A particle in a polyiamond of 28 triangles

·· ·· ·· ▲A ·· ▲B ·· ▲C ▼D ▲E
·· ▼F ▲G ▼H ▲I ▼J ▲K ▼L ▲M ▼N
▼O ▲P ▼Q ▲R ▼S ▲T ▼U ▲V ▼W ··
·· ·· ·· ▼X ▲Y ▼Z ▲a ▼b ·· ··

These equilateral triangles of side 1 are joined along their common edges. Bound the lowest eigenvalue λ₁ of the continuum −∇² with hard walls. How much must be known about the higher levels?

Bounds are rounded outwards (lower ones down, upper ones up), and the tabulated levels μ are rounded down and Ritz values up. Gaps come from the printed bounds.

The area is 7√3, so Faber–Krahn gives λ₁ ≥ 1.498. Along the three lattice directions, chord lengths ℓ are at most (5, 4, 4) in T; (5, 4, 3) in H, I, K, S, U and V; (4, 4, 3) in Z and a. Each chord costs at least π²/ℓ², |∇ψ|² is 2/3 of the three squared derivatives' sum, and no triangle, listed or not, has a smaller Σ1/ℓ² than the first, so λ₁ ≥ (2π²/3)(1/25 + 1/16 + 1/16) ≥ 1.085.

Crouzeix–Raviart functions are linear on each triangle and match only at edge midpoints. Their lowest level μ obeys μu = 16u − 4s, where s sums u over the other edges of an edge's two triangles. By Collatz–Wielandt, the largest s/u for any positive u on the 33 inner edges bounds μ from below:

edge | u | s | s/u ≤
AH | 30 | 44 + 62 = 106 | 3.534
BJ | 38 | 69 + 67 = 136 | 3.579
CD | 10 | 30 + 5 = 35 | 3.500
CL | 30 | 10 + 59 + 38 = 107 | 3.567
DE | 5 | 10 + 7 = 17 | 3.400
EN | 7 | 5 + 20 = 25 | 3.572
FG | 24 | 44 + 41 = 85 | 3.542
GH | 44 | 30 + 24 + 41 + 62 = 157 | 3.569
GQ | 41 | 24 + 44 + 28 + 50 = 146 | 3.561
HI | 62 | 30 + 44 + 69 + 79 = 222 | 3.581
IJ | 69 | 38 + 62 + 79 + 67 = 246 | 3.566
IS | 79 | 62 + 69 + 70 + 81 = 282 | 3.570
JK | 67 | 38 + 69 + 59 + 74 = 240 | 3.583
KL | 59 | 30 + 67 + 74 + 38 = 209 | 3.543
KU | 74 | 67 + 59 + 78 + 61 = 265 | 3.582
LM | 38 | 30 + 59 + 20 + 26 = 135 | 3.553
MN | 20 | 7 + 38 + 26 = 71 | 3.550
MW | 26 | 38 + 20 + 34 = 92 | 3.539
OP | 8 | 28 | 3.500
PQ | 28 | 41 + 8 + 50 = 99 | 3.536
QR | 50 | 41 + 28 + 70 + 40 = 179 | 3.580
RS | 70 | 79 + 50 + 40 + 81 = 250 | 3.572
RX | 40 | 50 + 70 + 21 = 141 | 3.525
ST | 81 | 79 + 70 + 78 + 63 = 290 | 3.581
TU | 78 | 74 + 81 + 63 + 61 = 279 | 3.577
TZ | 63 | 81 + 78 + 33 + 32 = 224 | 3.556
UV | 61 | 74 + 78 + 34 + 32 = 218 | 3.574
VW | 34 | 26 + 61 + 32 = 119 | 3.500
Vb | 32 | 61 + 34 + 18 = 113 | 3.532
XY | 21 | 40 + 33 = 73 | 3.477
YZ | 33 | 63 + 21 + 32 = 116 | 3.516
Za | 32 | 63 + 33 + 18 = 114 | 3.563
ab | 18 | 32 + 32 = 64 | 3.556

So μ ≥ 16 − 4×240/67 = 112/67, from JK. Liu's bound 1/λ₁ ≤ 1/μ + (0.1893h)² allows for what such functions miss on triangles of side h. With h = 1 it gives λ₁ ≥ 1.577. From above, take a continuous piecewise linear ψ with these values on the lattice with h = 1/2, where dots lie on the wall:

                 ·       ·       ·   ·   ·
               ·   ·   ·   ·   ·   2   2   ·
     ·   ·   ·   3   ·   5   ·   5   5   2   ·
       ·   3   7  10  12  12  11   8   4   ·
 ·   ·   ·   7  13  17  19  18  13   7   ·
   ·   1   3   9  16  20  20  16   9   ·
     ·   ·   ·   9  15  17  15   9   ·
               ·   6   9   9   6   ·
                 ·   ·   ·   ·   ·

With Σψ² = 4772 and Σψψ′ = 12400 over neighbouring pairs, λ₁ ≤ 32(14316 − 12400)/(14316 + 12400) ≤ 2.295. On finer meshes, the same two methods give:

h | edges | μ | lower | upper | gap/upper | time
1/2 | 150 | 1.95679 | 1.923 | 2.286 | 16% | 20 ms
1/4 | 636 | 2.0404 | 2.031 | 2.163 | 6.1% | 30 ms
1/8 | 2616 | 2.073 | 2.070 | 2.122 | 2.5% | 50 ms
1/16 | 10608 | 2.086 | 2.085 | 2.106 | 1.0% | 0.4 s (also bounding λ₂ to λ₅)

The finest mesh also proves λ₂ ≥ ρ = 4.07. For a normalized trial state u of energy Λ < ρ and a field σ with div σ = −Λu, let η² = ∫|σ − ∇u|². Lehmann–Goerisch gives 1/λ₁ ≤ 1/Λ + ρη²/(Λ²(ρ − Λ)).

degree | triangles | η² | lower | upper Λ | gap/upper | time
2 | 112 | 0.037 | 2.047 | 2.122 | 3.5% | 10 ms
4 | 112 | 0.0095 | 2.082 | 2.102 | 0.95% | 20 ms
2 | 228, graded | 0.0052 | 2.089 | 2.1004 | 0.54% | 20 ms
4 | 344, graded | 4.5×10⁻⁵ | 2.095796 | 2.095889 | 0.0044% | 40 ms

Keep degree 4 without grading, whose lowest Ritz values are 2.102, 4.101, 5.541 and 7.019. With n states, ρ must bound level n + 1 and exceed the n-th of these.

n | source of ρ | ρ | λ₁ ≥ | gap/2.102
1 | two equal discs (Krahn–Szegő) | 2.99 | 2.070 | 1.5%
1 | h = 1/2 | 3.71 | 2.080 | 1.0%
1 | h = 1/4 | 3.96 | 2.081 | 1.0%
1 | h = 1/16 | 4.07 | 2.082 | 0.95%
2 | h = 1/16 | 5.50 | 2.086 | 0.76%
4 | h = 1/16 | 8.12 | 2.088 | 0.67%